Grand potential of free fermions on a two-dimensional net with coordination 3 and 4 at T = 1/2

The infinite net has sites A, B, C and D in each cell (r₁,r₂). The bonds are A–C, A–C(0,−1), A–D, A–D(0,−1), B–B(0,1), B–C, B–D(−1,0) and their translates, where a bare letter means cell 0. Spinless fermions hop with the one-particle matrix h, whose elements are −1 on every bond, with site energies 1 on A and −1 on B, C, D measured from the chemical potential. With Boltzmann's constant 1, bound W = −1/4 − T ln 2 − Ω, where Ω is the grand potential per site.

Bounds are rounded outwards (lower ones down, upper ones up), and the gaps between them come from the printed numbers.

Over h's eigenvalues ε, Ω = ⟨ε⟩/2 − T⟨ln 2cosh(ε/2T)⟩. So W is the mean of g(x) = (1/2) ln cosh(√x) over the spectrum of x = h². As a sum of T ln(1 + x/ν²) over Matsubara frequencies ν, g has derivatives of alternating sign. The largest absolute row sum of h is 5, so x ≤ 25.

Summing the squares in a row of hᵏ gives the diagonal of h²ᵏ.
At A, h²: 5×1² = 5; h⁴: 5² + 2×2² + 4×1² = 37; h⁶: 4×8² + 5² + 10×2² + 8×1² = 329; h⁸: 37² + 2×22² + 4×14² + 4×5² + 2×4² + 8×3² + 2×2² + 16×1² = 3349.
At B, h²: 5×1² = 5; h⁴: 5² + 4×2² + 10×1² = 51; h⁶: 13² + 2×10² + 2×9² + 4×4² + 2×3² + 6×2² + 14×1² = 651; h⁸: 51² + 2×34² + 2×26² + 4×17² + 2×16² + 4×14² + 2×6² + 8×5² + 6×4² + 2×2² + 18×1² = 9111.
At C and D, h²: 4×1² = 4; h⁴: 4² + 2×2² + 7×1² = 31; h⁶: 9² + 2×8² + 6² + 2×4² + 3² + 6×2² + 10×1² = 320; h⁸: 31² + 26² + 20² + 2×17² + 2×16² + 14² + 2×12² + 3×6² + 2×5² + 2×4² + 6×3² + 4×2² + 14×1² = 3885.

For k = 0, 1, …, the moments mₖ = ⟨xᵏ⟩ begin 1, 9/2, 75/2, 405, 10115/2, 69007, 996210, 29852489/2. The means of (25 − x)xᵏ begin 41/2, 75, 1065/2, 10135/2, 114861/2, 728965.

A Gauss, Radau or Lobatto rule replaces the spectrum by a few weighted nodes with the same moments up to order K, fixing none, one or both ends of x's range as nodes. The others are the roots of a polynomial that is orthogonal under the weight which vanishes at those ends. The rule integrates a Hermite interpolant of g, whose remainder has one sign, so rules with a node at 0 give lower bounds and the others upper bounds.
K = 1: Lobatto gives (41/50) g(0) + (9/50) g(25), so W ≥ 0.387.
   Gauss gives g(9/2), so W ≤ 0.722.
K = 2: Radau gives (23/50) g(0) + (27/50) g(25/3), so W ≥ 0.593.
   Radau gives 0.96057 g(150/41) + (69/1750) g(25) ≈ 0.59611 + 0.08491, so W ≤ 0.682.
K = 3: Lobatto gives 0.3975 g(0) + 0.5901 g(71/10) + (111/8950) g(25) ≈ 0 + 0.5831 + 0.0267, so W ≥ 0.609.
   Gauss, from the roots of 23x² − 315x + 555, gives 0.74605 g(2.0768) + 0.2539 g(11.62) ≈ 0.2993 + 0.3449, so W ≤ 0.645.
K = 4: Radau, from the roots of 111x² − 2019x + 6835, gives 0.27974 g(0) + 0.58314 g(4.497) + 0.13712 g(13.69) ≈ 0 + 0.420 + 0.206, so W ≥ 0.626.
   Radau, from the roots of 4233x² − 51157x + 77205, gives 0.6873 g(1.768) + 0.30877 g(10.32) + 0.0039726 g(25) ≈ 0.242 + 0.389 + 0.009, so W ≤ 0.640.
K = 5: Lobatto, from the roots of 77205x² − 1287075x + 3921748, gives 0.25475 g(0) + 0.57252 g(4.0131) + 0.17143 g(12.658) + 0.0013013 g(25) ≈ 0 + 0.3802 + 0.2456 + 0.0028, so W ≥ 0.6286.
   Gauss, from the roots of 57360x³ − 1312941x² + 7224505x − 6505785, gives 0.52380 g(1.1157) + 0.39256 g(6.7799) + 0.083637 g(14.994) ≈ 0.1250 + 0.3761 + 0.1330, so W ≤ 0.6341.

Gaps are relative to the last row's midpoint, W ≈ 0.632, and some odd K are skipped.
K | W ≥ | W ≤ | gap/W
6 | 0.6312 | 0.6335 | 0.36%
7 | 0.63158 | 0.63250 | 0.15%
8 | 0.63197 | 0.63237 | 0.063%
10 | 0.632115 | 0.632190 | 0.012%
12 | 0.632137 | 0.632153 | 0.0025%
14 | 0.6321414 | 0.6321445 | 0.00049%
16 | 0.63214224 | 0.63214283 | 9.3×10⁻⁵%
These rules and 20 exact moments took 0.2 s. The high-temperature series begins 9/8 − 25/16 + 9/2 − 4913/288 ≈ −13.00, with growing terms. At K = 8, knowing only x ≤ 50 gives W ≤ 0.63244, and having no ceiling W ≤ 0.63250, which multiply the gap by 1.2 and 1.3.

Now reverse the hopping's sign on the A–D(0,−1) and B–B(0,1) bonds.
At A, h²: 5×1² = 5; h⁴: 5² + 4×1² = 29; h⁶: 4×6² + 5² + 2×2² + 8×1² = 185.
At B, h²: 5×1² = 5; h⁴: 5² + 4×2² + 10×1² = 51; h⁶: 13² + 2×10² + 2×9² + 2×4² + 2×3² + 4×2² + 14×1² = 611.
At C, h²: 4×1² = 4; h⁴: 4² + 2² + 7×1² = 27; h⁶: 9² + 3×6² + 3² + 2×2² + 10×1² = 216.
At D, h²: 4×1² = 4; h⁴: 4² + 2² + 7×1² = 27; h⁶: 9² + 3×6² + 2×4² + 3² + 2×2² + 10×1² = 248.
The moments become 1, 9/2, 67/2, 315, 6931/2, 42147, …, first differing at m₂. With the same K for both models, it takes K = 4 to prove that this lowers Ω, by W ≥ 0.643 against the old bound, W ≤ 0.640.